Moment hierarchy for the spin-1/2 anisotropic XY model on a bond-depleted face-centred cubic lattice, J = (−1, 0.6, 1), η = 0.25

Spins 1/2 with Pauli matrices X, Y, Z sit on an infinite face-centred cubic lattice with 1/2 of its bonds removed. Its 3D cell has two sites (A1, A2), and A1(1,0,−1) is A1 shifted by (1,0,−1) cells. Each cell's six bonds form three symmetry classes:
class 1, J₁ = −1: A1–A1(1,0,−1), A2–A2(1,0,−1) (making chains)
class 2, J₂ = 0.6: A1–A1(1,0,0), A2–A2(0,0,1) (making chains)
class 3, J₃ = 1: A1–A2, A1–A2(0,1,−1) (making chains)
H = Σ J (XᵢXⱼ + η YᵢYⱼ) counts each bond once, with η = 0.25. Bound the ground-state energy per site, e.

Bounds and proved ranges are rounded outwards (lower ends down, upper ends up). Gaps and percentages come from the printed numbers.

Let x₁, x₂, x₃ be the means of ⟨XX⟩ over each class and y₁, y₂, y₃ those of ⟨YY⟩ over each class. Then e = −x₁ + 0.6 x₂ + x₃ − 0.25 y₁ + 0.15 y₂ + 0.25 y₃. Squares give a first bound. Products are symmetrized, so that anticommuting strings cancel, and a string outside H is bounded by ±1.
Call A1 site 0 and A1(1,0,−1), A1(−1,0,1), A1(1,0,0), A1(−1,0,0), A2, A2(0,1,−1) sites 1 to 6, with T₁ = X₀X₁+X₀X₂, T₂ = X₀X₃+X₀X₄, T₃ = X₀X₅+X₀X₆, T₄ = Y₀Y₁+Y₀Y₂, T₅ = Y₀Y₃+Y₀Y₄ and T₆ = Y₀Y₅+Y₀Y₆. For V = −5.33 + T₁ − 0.59 T₂ − T₃ + 0.25 T₄ − 0.15 T₅ − 0.25 T₆,
  0 ≤ V² = 28.4089 − 10.66 T₁ + 6.2894 T₂ + 10.66 T₃ − 2.665 T₄ + 1.599 T₅ + 2.665 T₆ + T₁² − 1.18 T₁T₂ − 2T₁T₃ + 0.5 T₁T₄ − 0.3 T₁T₅ − 0.5 T₁T₆ + 0.3481 T₂² + 1.18 T₂T₃ − 0.295 T₂T₄ + 0.177 T₂T₅ + 0.295 T₂T₆ + T₃² − 0.5 T₃T₄ + 0.3 T₃T₅ + 0.5 T₃T₆ + 0.0625 T₄² − 0.075 T₄T₅ − 0.125 T₄T₆ + 0.0225 T₅² + 0.075 T₅T₆ + 0.0625 T₆².
On average T₁ = 2x₁, T₂ = 2x₂, T₃ = 2x₃, T₄ = 2y₁, T₅ = 2y₂, T₆ = 2y₃, T₁² ≤ 4, T₁T₂ ≥ −4, T₁T₃ ≥ −4, T₁T₄ ≤ 2, T₁T₅ = 0, T₁T₆ = 0, T₂² ≤ 4, T₂T₃ ≤ 4, T₂T₄ = 0, T₂T₅ ≤ 2, T₂T₆ = 0, T₃² ≤ 4, T₃T₄ = 0, T₃T₅ = 0, T₃T₆ ≤ 2, T₄² ≤ 4, T₄T₅ ≥ −4, T₄T₆ ≥ −4, T₅² ≤ 4, T₅T₆ ≤ 4 and T₆² ≤ 4, so −21.32 x₁ + 12.5788 x₂ + 21.32 x₃ − 5.33 y₁ + 3.198 y₂ + 5.33 y₃ ≥ −59.2853.
Multiplying by 0.0469 gives e ≥ −2.78049 + R, with the remainder R = −0.0001 x₁ + 0.01006 x₂ + 0.0001 x₃ − 0.00003 y₁ + 0.00002 y₂ + 0.00003 y₃ (rounded away from zero). Since x₁ ≤ 1, x₂ ≥ −1, x₃ ≥ −1, y₁ ≤ 1, y₂ ≥ −1 and y₃ ≥ −1, R ≥ −0.01034. So e ≥ −2.7909.

Any state bounds e from above. These repeat a unit along the given cell vectors, perhaps with commuting or disjoint gates on top, so that interval arithmetic can evaluate them on the infinite lattice.
optimized unit | repeated by | e ≤
four unentangled spins | (1,1,0) (1,0,1) (1,0,−1) | −2.6 + 10⁻⁶
four spins with 12 commuting gates exp(−iθSᶻSᶻ), one a bond, in local axes | (1,1,0) (1,0,1) (1,0,−1) | −2.6086
one 12-site cluster | (2,0,0) (1,1,−2) (0,1,1) | −2.6048
one 8-site cluster joined by two 4-site gates | (2,0,−2) (1,1,0) (1,0,1) | −2.6079

The matrix ⟨P†Q⟩ over any list of operators is positive semidefinite in every state. A ground state averaged over symmetries keeps its energy, so entries can be equated under translations and 4 point operations, and many vanish or coincide by spin symmetries and time reversal. Optimizing over the remaining entries, or moments, is a semidefinite program, whose dual certificate is verified in interval arithmetic. The list is centred on A1, with 1 included, and reach is the sum of an operator's sites' distances from the centre, in bonds. For example, with A1, A1(1,0,−1), A1(1,0,0), A2 as sites 0 to 3, the matrix's real part includes
P \ Q | X₀ | X₁ | X₂ | iZ₀Y₂ | iZ₀Y₃
X₀ | 1 | x₁ | x₂ | y₂ | y₃
X₁ | x₁ | 1 | ⟨X₁X₂⟩ | 0 | 0
X₂ | x₂ | ⟨X₁X₂⟩ | 1 | −⟨Z₀Z₂⟩ | 0
iZ₀Y₂ | y₂ | 0 | −⟨Z₀Z₂⟩ | 1 | ⟨Y₂Y₃⟩
iZ₀Y₃ | y₃ | 0 | 0 | ⟨Y₂Y₃⟩ | 1

rung | operators added (how many) | moments | e ≥ | relative gap to −2.6086 | seconds
1 | X, Y, Z to reach 1 (21); H's own bond strings to reach 1 (12) | 33 | −2.6801 | 2.7% | <0.1
2 | X, Y, Z to reach 3 (237); H's own bond strings to reach 3 (72) | 1135 | −2.6571 | 1.9% | 1
3 | other Pauli strings on bonds to reach 1 (42) | 1279 | −2.6099 | 0.050% | 2
4 | X, Y, Z to reach 4 (507); H's own bond strings to reach 5 (252) | 4415 | −2.6096 | 0.038% | 36

Starting from rung 3's −2.6099, each group of operators is either dropped or extended by one shell, and the extensions' gains were used to choose rung 4:
operators | e ≥ if dropped | next reach (how many) | moments | e ≥ if extended
X, Y, Z | −2.6179 | 4 (507) | 2035 | −2.6096
H's own bond strings | −2.6099 | 4 (96) | 1534 | −2.6099
other Pauli strings on bonds | −2.6571 | not run | – | –
Dropping other Pauli strings on bonds costs most, 0.0472 or 3631% of that rung's gap. Of the extensions that were run, that of X, Y, Z gains most, 0.0003 or 23% of that rung's gap.

Rung 4 raises the −2.7909 worked out above to −2.6096, with a separate certificate that isn't printed. So −2.6096 ≤ e ≤ −2.6086. Diagonalizing 12 sites with periods (2,1,−2) (1,0,1) (1,−1,−1) gives an uncertified −1.6163, which the upper bound rules out for the infinite lattice. Minimizing and maximizing a mean under rung 3 and e ≤ −2.6086 bounds it too.
symmetry-averaged mean | rung 4, uncertified | best trial state | proved range
x₁ | 0.997 | 0.997 | ≥ 0.992
x₂ | −0.996 | −0.996 | ≤ −0.990
x₃ | −0.996 | −0.997 | not run
y₁ | 0.033 | 0.030 | not run
y₂ | −0.018 | −0.016 | not run
y₃ | −0.033 | −0.030 | −0.053 to −0.015
XX on A1–A1(0,0,1) (2 steps) | −0.995 | not run | ≤ −0.990
XX on A1–A2(−1,0,0) (2 steps) | 0.995 | not run | ≥ 0.990
XX on A1–A2(1,1,0) (3 steps) | −0.995 | not run | ≤ −0.985
XX on A1–A1(0,1,0) (3 steps) | −0.995 | not run | not run
XX on A1–A1(1,1,0) (4 steps) | 0.995 | not run | not run

At other values of η, rung 3 and a state with commuting gates, its repeating unit and angles chosen afresh for each row, give these bounds, beside some of the rung's uncertified means:
η | e ≥ | e ≤ | relative gap | y₁ | y₂ | y₃ | XX on A1–A1(0,0,1)
−0.35 | −2.6195 | −2.6169 | 0.099% | −0.05 | 0.03 | 0.05 | −0.99
−0.15 | −2.6036 | −2.6031 | 0.019% | −0.02 | 0.01 | 0.02 | −1.00
0.05 | −2.6004 | −2.6003 | 0.0038% | 0.01 | −0.004 | −0.01 | −1.00
0.45 | −2.6327 | −2.6278 | 0.19% | 0.06 | −0.04 | −0.06 | −0.98
0.65 | −2.6713 | −2.6577 | 0.51% | 0.10 | −0.06 | −0.10 | −0.96
1.05 | −2.9395 | −2.8583 | 2.8% | 0.77 | −0.74 | −0.76 | −0.27